Ground-state bootstrap of coupled anharmonic modes

On the whole of ℝ², with ħ = 1, H = ½(p_x² + p_y²) + V and
  V = 0.5x² + 0.1x⁴ + 0.5y² + 0.25y⁴ + x²y − 0.5y.
Bound the ground energy E₀ on both sides.

Bounds, including derived ones, are rounded outwards (lower ones down, upper ones up). Widths, growth factors and percentages come from the printed numbers, and keep two significant digits.

The ground state is invariant under x → −x. The partial derivatives of V are
  V_x = 0.4x³ + 2xy + x
  V_y = y³ + x² + y − 0.5
Stationarity, ⟨[H, O]⟩ = 0, gives
  O = xp_x: ⟨p_x²⟩ = 0.4⟨x⁴⟩ + 2⟨x²y⟩ + ⟨x²⟩
  O = yp_y: ⟨p_y²⟩ = ⟨y⁴⟩ + ⟨x²y⟩ + ⟨y²⟩ − 0.5⟨y⟩
  O = p_y: ⟨y³⟩ + ⟨x²⟩ + ⟨y⟩ − 0.5 = 0
So E₀ = ⟨ε⟩, with ε = 0.3x⁴ + 0.75y⁴ + 2.5x²y + x² + y² − 0.75y.

Every state has ⟨O†O⟩ ≥ 0, and the ground state also has ⟨O†[H, O]⟩ ≥ 0, as O cannot lower its energy. For O = ∂_x + W, with a polynomial W, these are ⟨P⟩ ≥ 0 and ⟨N⟩ ≥ 0, where
  P = xV_x + W² − W_x, N = ½V_xx − 2WV_x + 0.5|∇W|², and likewise in the other variables.

From below:
  O = ∂_x + x + 0.5xy: P₁ = 0.4x⁴ + 0.25x²y² + 3x²y + 2x² − 0.5y − 1
  O = ∂_y − 0.2 + 1.2y + 0.4x²: P₂ = 0.16x⁴ + y⁴ + 1.96x²y − 0.16x² + 2.44y² − 0.98y − 1.16
  ε − 0.5P₁ − 0.5P₂ = 0.02x⁴ − 0.125x²y² + 0.25y⁴ + 0.02x²y + 0.08x² − 0.22y² − 0.01y + 1.08
This equals 1.02 + Σ vᵀGv, where the positive pivots of G's Gaussian elimination show that it is a sum of squares:
  v = (y², x², y, 1), G = [0.25, −0.066815, 0, −0.114; −0.066815, 0.02, 0.00166, 0.02935; 0, 0.00166, 0.008, −0.005; −0.114, 0.02935, −0.005, 0.06], pivots ≈ 0.25, 0.0021, 0.0067, 0.0049
  v = (xy, x), G = [0.00863, 0.00834; 0.00834, 0.0213], pivots ≈ 0.0086, 0.013
Hence E₀ ≥ 1.02.

From above:
  O = ∂_x + 2x: N₃ = −1.6x⁴ − 8x²y − 3.4x² + y + 2.5
  O = ∂_y + 2.8y: N₄ = −5.6y⁴ − 5.6x²y − 4.1y² + 2.8y + 4.42
  −ε − 0.21N₃ − 0.15N₄ − 0.03V_y = 0.036x⁴ + 0.09y⁴ + 0.02x²y − 0.03y³ − 0.316x² − 0.385y² + 0.09y − 1.173
This equals −2.5 + vᵀGv:
  v = (y², x², y, 1), G = [0.09, 0, −0.015, −0.21; 0, 0.036, 0.01, −0.158; −0.015, 0.01, 0.035, 0.045; −0.21, −0.158, 0.045, 1.327], pivots ≈ 0.090, 0.036, 0.030, 0.046
Hence E₀ ≤ 2.5.

Give weight 1 to x and y and weight 2 to each momentum. Both conditions, for all O up to a total weight, and stationarity, for products of two such O, form a semidefinite program in the moments. Its least and greatest ⟨H⟩ bound E₀, and its duals are checked exactly. The width between the bounds is relative to the zero-point energy, E₀ − min V ≈ 1.26.

constraints | free moments | lower | upper | width | seconds
⟨V⟩ with position moments only | 8 | −0.1141 | none | — | 0.02
weight 2, without ⟨O†[H, O]⟩ ≥ 0 | 7 | 1.048 | none | — | 0.03
weight 2 (8 operators) | 10 | 1.048 | 2.27 | 0.97 | 0.04
weight 3 (16 operators) | 20 | 1.1403 | 1.229 | 0.070 | 0.08
weight 4 (30 operators) | 30 | 1.14327 | 1.14417 | 7.1×10⁻⁴ | 0.2
weight 5 (50 operators) | 48 | 1.14337970 | 1.1433837 | 3.2×10⁻⁶ | 0.6
weight 6 (80 operators) | 65 | 1.14338013 | 1.14338015 | 1.6×10⁻⁸ | 2

Trial states give E₀ ≤ 1.178 (Hartree product) and E₀ ≤ 1.14338014 (44 oscillator states a variable). The bootstrap's upper bound passes the first at weight 4.

With constraints left out at weight 4, each bound's distance from the opposite end of the best interval, [1.14338013, 1.14338014], grows by the factor in brackets:

restriction | lower | upper
momenta appear in no product | 1.1385 (×44) | 2.18 (×1300)
no O above weight 2 mixes variables | 1.14255 (×7.5) | 1.177 (×43)
⟨O†O⟩ only without momenta | 0.88 (×2400) | 1.36 (×270)
⟨O†O⟩ only to weight 3 | 1.1419 (×13) | 1.160 (×21)
no O of weight 4 acts on x | 1.1422 (×11) | 1.155 (×15)

The same constraints bound other means. The further columns are uncertified.

mean of | certified at weight 4 | a loose optimum at weight 2, without ⟨O†[H, O]⟩ ≥ 0 | Hartree product state
y | [0.0156, 0.0174] | −0.011 | 0.050
x² | [0.4750, 0.4793] | 0.58 | 0.40
y² | [0.3823, 0.3843] | 0.50 | 0.36
x²y² | [0.220, 0.234] | 0.43 | 0.14
x⁴ | [0.713, 0.742] | 0.91 | 0.46
p_x² | [0.5800, 0.5817] | 0.52 | 0.63

The variance of x is at least 0.475, so the dipole sum rule makes its polarizability at least 4 × 0.475² ≥ 0.902. A Gaussian with variances 0.4 and 0.35, centred at (0, 0.05), gives E₀ ≤ 1.1821, above the best upper bound by 3.1% of the zero-point energy. The harmonic approximation min V + ½Σω, with min V ≈ −0.1140 and ω ≈ 1.241, 1.359, gives 1.186, which is provably too high.